Barta bounds for the odd (0,3) level of charges 1 and 1 in a plane at R = 8

An electron in ℝ² has H = −½Δ − 1/r_A − 1/r_B in atomic units, with A and B fixed 8 apart. With ξ = (r_A+r_B)/8 and η = (r_B−r_A)/8, the odd (0,3) state is y f(ξ)g(η), y being the coordinate across the axis, where f has no node and g has 3 nodes. We enclose its energy E without any integral.

Bounds are rounded outwards (lower ones down, upper ones up). Gaps come from the printed bounds.

For E = −(1/32)p², 2r_Ar_B(H−E) acts on fg as the sum of
X = −(ξ²−1)∂² − 3ξ∂ + p²(ξ²−1) − 16ξ and Y = −(1−η²)∂² + 3η∂ + p²(1−η²).
X's lowest eigenvalue α and Y's fourth β grow with p and cancel at this level, so α + β ≥ 0 at some p proves E ≥ −(1/32)p². Barta's inequality, applied between the nodes, keeps them within the ranges of Xf/f and Yg/g for trial functions with the right numbers of nodes. These ratios have poles unless Xf and Yg vanish at the nodes.

From below, take p = 1.92, t = (ξ−1)/(ξ+1) in [0,1), and f = (ξ+1)^(2.67) e^(−1.92ξ)h(t). Then Xf/f has the term (3.84×4.17 − 16)ξ ≥ 0.0128, and the rest is −14.258 − 8.464t − [t(1−t)²h″ + (1.5 − 4.34t − 4.84t²)h′]/h. Put h = exp(∫v dt) with v = 1.15. That makes the rest
−15.983 − 4.795t + 8.211t² − 1.323t³,
whose turning and end values are −15.983 at t = 0, −16.720 at 0.32 and −13.890 at 1. Adding the ξ term's 0.0128, α ≥ −16.71.
Put g = η(η+0.73)(η−0.73)exp(∫v dη) with v = ℓ + η(η+0.73)(η−0.73)(−0.01), where ℓ ≈ 0.397η has the least degree that makes Yg vanish at −0.73, 0 and 0.73. Then Yg/g = 3.686 − 3.686η² − (1−η²)(0.402 + 0.131η² − 0.008η⁴ + 0.0001η⁶) + 3η(0.402η − 0.01η³) − (−13.455 − 2.450η² + 0.06η⁴), the last bracket coming from differentiating the factor η(η+0.73)(η−0.73). That is
16.740 + 0.239η² + 0.050η⁴ − 0.008η⁶ + 0.0001η⁸,
which runs from 16.740 at η = 0 to 17.021 at ±1. So β ≥ 16.74, α + β ≥ 0.03, and E ≥ −(1/32)(1.92)² ≥ −0.1152. Here and below, coefficients are shown rounded, but each step and value uses the exact ones.

From above, take p = 1.75, and f = (ξ+1)^(3.07) e^(−1.75ξ)h(t). Then Xf/f has the term (3.5×4.57 − 16)ξ ≤ −0.005, and the rest is −15.35 − 10.960t − [t(1−t)²h″ + (1.5 − 2.86t − 5.64t²)h′]/h. Put h = exp(∫v dt) with v = 1.3. That makes the rest
−17.3 − 8.932t + 10.712t² − 1.69t³,
whose turning and end values are −17.300 at t = 0, −19.307 at 0.47 and −17.210 at 1. Adding the ξ term's −0.005, α ≤ −17.21.
Put g = η(η+0.72)(η−0.72)exp(∫v dη) with v ≈ 0.221η, which makes Yg vanish at −0.72, 0 and 0.72. Then Yg/g = 3.063 − 3.063η² − (1−η²)(0.221 + 0.049η²) + 3η(0.221η) − (−14.132 − 1.327η²)
= 16.973 − 0.900η² + 0.049η⁴,
which runs from 16.973 at η = 0 to 16.122 at ±1. So β ≤ 16.98, α + β ≤ −0.23, and E ≤ −(1/32)(1.75)² ≤ −0.0957.

At p = 1.92, α's floor −16.71 becomes −22.71 without the coefficient 1.15. At p = 1.92, β's floor 16.74 becomes 12.78 with the node ±0.73 at ±0.68, 12.43 with the node ±0.73 at ±0.78 and 16.75 without the coefficient −0.01. A floor can rise here because the certificate's numbers were rounded. Without (ξ+1)^(2.67), Xf/f would fall like −10.24ξ and give no bound.

Tuning p, the nodes and the polynomials in the two exponents, of the listed degrees in t and η, gives these bounds on E. It starts from a fit to the finite-difference results below. The slack is how far the floors lie under α and β at the true p.
degrees | lower | upper | gap/(−E) | slack under α, β | time
0, 2 | −0.159 | −0.081 | 69% | 6, 0.02 | 0.1 s
0, 4 | −0.159 | −0.081 | 69% | 6, 0.0002 | 0.2 s
1, 6 | −0.114 | −0.102 | 11% | 0.1, 2×10⁻⁶ | 0.1 s
1, 8 | −0.114 | −0.102 | 11% | 0.1, <10⁻⁶ | 0.2 s
2, 10 | −0.11313 | −0.11232 | 0.72% | 0.05, <10⁻⁶ | 0.2 s
3, 14 | −0.11273 | −0.11255 | 0.16% | 0.004, <10⁻⁶ | 0.5 s
4, 18 | −0.112708 | −0.112687 | 0.019% | 0.001, <10⁻⁶ | 0.3 s

Finite differences, uncertified, give E ≈ −0.112696 and α = −β ≈ −16.83, with g vanishing at η ≈ ±0.728.